The zero-point energy of springs on a graph of six sites and seven bonds

Each site has a position x and a momentum p = −i∂/∂x. Enclose the lowest eigenvalue E₀ of
  (a) 2H = Σ pᵢ² + x₁² + x₂² + x₃² + x₄² + x₅² + x₆² + (x₁ − x₂)² + (x₂ − x₃)² + (x₂ − x₄)² + (x₃ − x₄)² + (x₃ − x₅)² + (x₄ − x₅)² + (x₄ − x₆)²
  (b) 2H = Σ pᵢ² + x₁² + x₂² + x₃² + 2x₄² + x₅² + x₆² + 2(x₁ − x₂)² + (x₂ − x₃)² + 2(x₂ − x₄)² + (x₃ − x₄)² + (x₃ − x₅)² + (x₄ − x₅)² + (x₄ − x₆)²

Bounds are rounded outwards (lower ones down, upper ones up), and the rounded matrix W has its diagonal lowered where the proof needs it. Percentages come from the rounded numbers as printed.

(a) The potential is xᵀKx/2, with K = [[2, −1, 0, 0, 0, 0], [−1, 4, −1, −1, 0, 0], [0, −1, 4, −1, −1, 0], [0, −1, −1, 5, −1, −1], [0, 0, −1, −1, 3, 0], [0, 0, 0, −1, 0, 2]]. Dropping the springs gives E₀ ≥ 3, and a product of Gaussians gives E₀ ≤ ½Σ√Kᵢᵢ = 2 + √2 + √3/2 + √5/2 ≤ 5.3983. The exact answer is ½ tr √K, so let W be a rounded, symmetric √K. With A = ∇ + Wx and R = K − W², 2H = A†·A + ΣWᵢᵢ + xᵀRx. If R is diagonally dominant then R ⪰ 0, and ½ tr W is a lower bound. The energy of the state exp(−xᵀWx/2) exceeds that by ¼ tr(RW⁻¹), which is at most (tr R)/(4w) if W ⪰ w > 0.

Take W = [[1.2, −0.3, 0, 0, 0, 0], [−0.3, 1.8, −0.3, −0.3, 0, 0], [0, −0.3, 1.8, −0.3, −0.3, 0], [0, −0.3, −0.3, 2.1, −0.3, −0.3], [0, 0, −0.3, −0.3, 1.5, 0], [0, 0, 0, −0.3, 0, 1.2]].
Then R = [[0.47, −0.1, −0.09, −0.09, 0, 0], [−0.1, 0.49, −0.01, 0.08, −0.18, −0.09], [−0.09, −0.01, 0.49, −0.01, −0.1, −0.09], [−0.09, 0.08, −0.01, 0.23, −0.01, −0.01], [0, −0.18, −0.1, −0.01, 0.57, −0.09], [0, −0.09, −0.09, −0.01, −0.09, 0.47]], whose diagonal dominates by 0.19, 0.03, 0.19, 0.03, 0.19, 0.19. So E₀ ≥ 4.8. Gershgorin's discs give w = 0.9, and E₀ ≤ 4.8 + 2.72/(4·0.9) = 50/9 ≤ 5.5556, which does not improve on the earlier upper bound.

Take W = [[1.32, −0.3, −0.02, −0.02, −0.02, 0], [−0.3, 1.88, −0.28, −0.28, −0.04, −0.02], [−0.02, −0.28, 1.88, −0.28, −0.3, −0.04], [−0.02, −0.28, −0.28, 2.1, −0.28, −0.28], [−0.02, −0.04, −0.3, −0.28, 1.62, −0.04], [0, −0.02, −0.04, −0.28, −0.04, 1.32]].
Then R = [[0.1664, −0.052, −0.0316, −0.0268, 0.0352, −0.0132], [−0.052, 0.2168, −0.0444, 0.0132, −0.0292, −0.0272], [−0.0316, −0.0444, 0.2168, −0.0596, −0.0416, 0.032], [−0.0268, 0.0132, −0.0596, 0.276, −0.0652, −0.0704], [0.0352, −0.0292, −0.0416, −0.0652, 0.2036, 0.0264], [−0.0132, −0.0272, 0.032, −0.0704, 0.0264, 0.1756]], whose diagonal dominates by 0.0076, 0.0508, 0.0076, 0.0408, 0.006, 0.0064. So E₀ ≥ 5.06. Gershgorin's discs give w = 0.94, and E₀ ≤ 5.06 + 1.2552/(4·0.94) ≤ 5.3939.

Hence 5.06 ≤ E₀ ≤ 5.3939, a gap of 14% of the upper bound on what the springs add (5.3939 − 3 = 2.3939). Numerically (uncertified) E₀ ≈ 5.2382, so the lower bound has 53% of the slack.

(b) Now K = [[3, −2, 0, 0, 0, 0], [−2, 6, −1, −2, 0, 0], [0, −1, 4, −1, −1, 0], [0, −2, −1, 7, −1, −1], [0, 0, −1, −1, 3, 0], [0, 0, 0, −1, 0, 2]]. Without springs, E₀ ≥ 5/2 + √2/2 ≥ 3.2071, and a product of Gaussians gives E₀ ≤ ½Σ√Kᵢᵢ = 1 + √2/2 + √3 + √6/2 + √7/2 ≤ 5.9868.

Keeping only the diagonal and the bonds, take W = [[1.4, −0.5, 0, 0, 0, 0], [−0.5, 2.1, −0.3, −0.4, 0, 0], [0, −0.3, 1.8, −0.3, −0.3, 0], [0, −0.4, −0.3, 2.4, −0.3, −0.3], [0, 0, −0.3, −0.3, 1.5, 0], [0, 0, 0, −0.3, 0, 1.2]].
Then R = [[0.79, −0.25, −0.15, −0.2, 0, 0], [−0.25, 1.09, 0.05, −0.29, −0.21, −0.12], [−0.15, 0.05, 0.49, 0.05, −0.1, −0.09], [−0.2, −0.29, 0.05, 0.81, 0.08, 0.08], [0, −0.21, −0.1, 0.08, 0.57, −0.09], [0, −0.12, −0.09, 0.08, −0.09, 0.47]], whose diagonal dominates by 0.19, 0.17, 0.05, 0.11, 0.09, 0.09. So E₀ ≥ 5.2. Gershgorin's discs give w = 0.9, and E₀ ≤ 5.2 + 4.22/(4·0.9) = 1147/180 ≤ 6.3723, which does not improve on the earlier upper bound.

Take W = [[1.55, −0.5, −0.05, −0.05, 0, 0], [−0.5, 2.25, −0.25, −0.45, −0.05, −0.05], [−0.05, −0.25, 1.8, −0.25, −0.3, −0.05], [−0.05, −0.45, −0.25, 2.45, −0.25, −0.25], [0, −0.05, −0.3, −0.25, 1.6, −0.05], [0, −0.05, −0.05, −0.25, −0.05, 1.25]].
Then R = [[0.3425, −0.135, 0.03, −0.0375, −0.0525, −0.04], [−0.135, 0.4175, −0.1425, 0.0025, 0.0025, 0.0475], [0.03, −0.1425, 0.54, −0.14, −0.0575, 0.0625], [−0.0375, 0.0025, −0.14, 0.605, −0.0975, −0.1225], [−0.0525, 0.0025, −0.0575, −0.0975, 0.2825, 0.0625], [−0.04, 0.0475, 0.0625, −0.1225, 0.0625, 0.3675]], whose diagonal dominates by 0.0475, 0.0875, 0.1075, 0.205, 0.01, 0.0325. So E₀ ≥ 5.45. Gershgorin's discs give w = 0.85, and E₀ ≤ 5.45 + 2.555/(4·0.85) = 4217/680 ≤ 6.2015, which does not improve on the earlier upper bound.

Hence 5.45 ≤ E₀ ≤ 5.9868, a gap of 19% of the upper bound on what the springs add (5.9868 − 3.2071 = 2.7797). Numerically E₀ ≈ 5.7888, so the lower bound has 63% of the slack.